Free energy of the six-state clock ferromagnet on the diamond lattice

The infinite diamond lattice has sites A and B in each cell (x,y,z). The bonds are A–B, A–B(−1,0,0), A–B(0,−1,0), A–B(0,0,−1) and their translates, where a bare letter means cell 0. Each site has an angle θ of 0 to 5 times 60°, and cᵢⱼ = 2cos(θᵢ − θⱼ). The Boltzmann weight has a factor (4/3)^cᵢⱼ for each bond. Z sums these weights on a box of N sites with free boundaries. Bound p = lim (ln Z)/N, which is −βf per site.

Bounds are rounded outwards (lower ones down, upper ones up). Gaps and percentages come from the printed numbers, unless stated otherwise.

Give the states 0, 1, 2, 3, 4, 5 independent probabilities (3/73, 5/73, 16/73, 28/73, 16/73, 5/73) on every site. By Gibbs–Bogoliubov, p is at least any state's entropy plus its mean log weight, here 1.5314 + 0.9728 ln(4/3), so p ≥ 1.8112.

Order the sites by z, then y, then x, then letter, and write the weight as a product of one factor W per site, which depends on that site and on a few earlier ones, its shield. Summing over the last site turns its W into a number R(shield), and so on backwards, so each site multiplies Z by between min R and max R. Moving a positive factor from some sites in one W to their translates in another leaves p unchanged, and can make R more even. Each site is numbered 0, and its shield 1, 2, … is the first k of its list, but always includes those before the semicolon, with which it interacts.
A: B(−1,0,0), B(0,−1,0), B(0,0,−1); B(1,−1,0), B(0,1,−1), B(1,0,−1)
B: A; B(1,−1,0), B(0,1,−1), B(1,0,−1), B(−1,0,0), B(1,1,−1)
Shield states are listed up to rotations and reflections of all the spins together.

With nothing moved, only the sites that interact with site 0 matter.
A: W = (4/3)^(c₀₁ + c₀₂ + c₀₃), so R(000) = 5.62 + 2×2.37 + 2×0.42 + 0.18 = 11.38, R(001) = R(010) = R(011) = 4.21 + 3.16 + 0.75 + 0.24 + 0.32 + 1.33 = 10.01, R(002) = R(020) = R(022) = 2×2.370 + 2 + 2×0.422 = 7.584, R(012) = R(015) = R(021) = 2×1.77778 + 3.16049 + 2×0.56250 + 0.31641 ≈ 8.157, R(024) = 6 = 6.000, and otherwise R = 6.507.
B: W = (4/3)^c₀₁, and R = 16/9 + 2×4/3 + 2×3/4 + 9/16 = 937/144 always.
Hence, rounding outwards, 6.000 × 937/144 ≤ e^(2p) ≤ 11.39 × 937/144, and 1.832 ≤ p ≤ 2.153.

At k = 2, move factors from 1,2 of A to 0,2 of B.
A: W = (4/3)^(c₀₁ + c₀₂ + c₀₃) · (21/22)^c₁₂, so R(000) = 5.119 + 2×2.160 + 2×0.384 + 0.162 ≈ 10.37, R(001) = 9.122, R(002) = 6.911, R(003) = 1.620 + 2×1.215 + 2×0.683 + 0.513 = 5.929, R(010) = R(011) = 9.556, R(012) = R(015) = 7.787, R(013) = R(014) = 6.211, R(020) = R(022) = 7.946, R(021) = 8.546, R(023) = R(025) = 6.817, R(024) = 6.286, and otherwise R = 7.141.
B: W = (4/3)^c₀₁ · (22/21)^c₀₂, so R(00) = 1.9511 + 2×1.3968 + 2×0.7159 + 0.5125 = 6.689, R(01) = 1.86243 + 1.46334 + 0.78571 + 0.53693 + 0.68337 + 1.27273 ≈ 6.605, R(02) = 1.697 + 1.397 + 0.823 + 0.589 + 0.716 + 1.215 = 6.437, R(03) = 1.6198 + 2×1.2727 + 2×0.7857 + 0.6173 ≈ 6.354.
Hence, rounding outwards, 5.928 × 6.354 ≤ e^(2p) ≤ 10.37 × 6.690, and 1.814 ≤ p ≤ 2.120.

At k = 3, move factors from 1,2 of A to 0,2 of B and 2,3 of A to 0,3 of B.
A: W = (4/3)^(c₀₁ + c₀₂ + c₀₃) · (13/14)^(c₁₂ + c₂₃), so R(000) = 8.461, R(001) = R(011) = 8.016, R(002) = R(022) = 7.043, R(010) = 8.632, R(012) = 7.034, R(014) = R(032) = 7.007, R(015) = R(021) = 8.157, R(020) = 2×2.749 + 2×1.160 + 2×0.489 = 8.796, R(024) = 6.959, R(025) = R(031) = 8.127, R(030) = 8.752, and otherwise R = 6.507.
B: W = (4/3)^c₀₁ · (14/13)^(c₀₂ + c₀₃), so R(000) = 2.391 + 2×1.546 + 2×0.647 + 0.418 = 7.195, R(001) = R(010) = 7.020, R(002) = R(020) = 6.676, R(011) = 6.917, R(012) = R(021) = 6.610, R(013) = R(031) = 6.408, R(015) = 6.811, R(022) = 6.378, R(023) = R(032) = 6.214, R(024) = 6.277, R(033) = 1.3217 + 2×1.1497 + 2×0.8698 + 0.7566 ≈ 6.117, and otherwise R = 6.507.
Hence, rounding outwards, 6.506 × 6.117 ≤ e^(2p) ≤ 8.797 × 7.196, and 1.841 ≤ p ≤ 2.074.

At k = 4, move factors from 1,2 of A to 0,2 of B; 1,3 of A to 0,4 of B; 2,3 of A to 0,3 of B and 1,2 of B to 0,4 of A.
A: W = (4/3)^(c₀₁ + c₀₂ + c₀₃) · (14/15)^(c₁₂ + c₁₃ + c₂₃) · (86/85)^c₀₄. The 112 sums run from R(0240) = 1.259 + 2×1.244 + 2×1.216 + 1.202 = 7.381 to R(0121) = 2×1.67878 + 3.01961 + 2×0.51890 + 0.28848 ≈ 7.703.
B: W = (4/3)^c₀₁ · (15/14)^(c₀₂ + c₀₃ + c₀₄) · (85/86)^c₁₂. The 112 sums run from R(0033) = 1.5128 + 2×1.2157 + 2×0.7850 + 0.6308 = 6.145 to R(0000) = 2.627 + 2×1.602 + 2×0.596 + 0.363 = 7.386.
Hence, rounding outwards, 7.380 × 6.144 ≤ e^(2p) ≤ 7.704 × 7.386, and 1.907 ≤ p ≤ 2.021.

Next, arbitrary moved factors are optimized for each side separately, the lower one by a local search. The upper bound is then the Markov entropy decomposition, which replaces the entropy per site by that of a site given its shield. Gaps are relative to Δ = p − 1.7918, the gain over uniformly random states, which is 0.168 at the midpoint of the best bounds.
k | shield states | p ≥ | p ≤ | gap/Δ | time
1 | 21 | 1.844 | 2.153 | 184% | 0.1 s
2 | 24 | 1.857 | 2.071 | 127% | 0.2 s
3 | 40 | 1.873 | 2.064 | 114% | 0.3 s
4 | 224 | 1.922 | 1.996 | 44% | 0.7 s
5 | 1,312 | 1.926 | 1.994 | 40% | 7 s
6 | 7,808 | 1.939 | 1.980 | 24% | 8 s

Adding B(1,−1,0) for A and B(1,0,−1) for B at k = 4 divides the gap by 2.6, while adding B(0,1,−1) for A and B(−1,0,0) for B at k = 5 removes 8.1% of it. The Bethe approximation, 1.9540, is not excluded by the bounds. At k = 4, the upper bound is 2.153 with nothing moved, no better with one-site factors, 1.998 with pairs and 1.996 with triples, as with all factors. Leaving one site that doesn't interact with site 0 out of a k = 4 shield raises the unrounded upper bound by these shares of Δ: for A, B(1,−1,0) 7.2%; for B, B(1,−1,0) 40%, B(0,1,−1) 30%, B(1,0,−1) 31%.

The local distribution that attains the k = 6 upper bound has, uncertified, ⟨cᵢⱼ⟩ = 0.722, against 0.486 in the product state. With the weight (4/3)^(cᵢⱼ) changed to w^(cᵢⱼ), w = 10/9 gives p ≤ 1.815 and w = 8/5 gives p ≤ 2.352. As p is convex in ln w, with slope 2⟨cᵢⱼ⟩, chords to p ≥ 1.939 prove 0.34 ≤ ⟨cᵢⱼ⟩ ≤ 1.14, averaged over bonds. For the entropy s = p − 2⟨cᵢⱼ⟩ ln(4/3) that means 1.28 ≤ s ≤ 1.79, out of ln 6 = 1.792.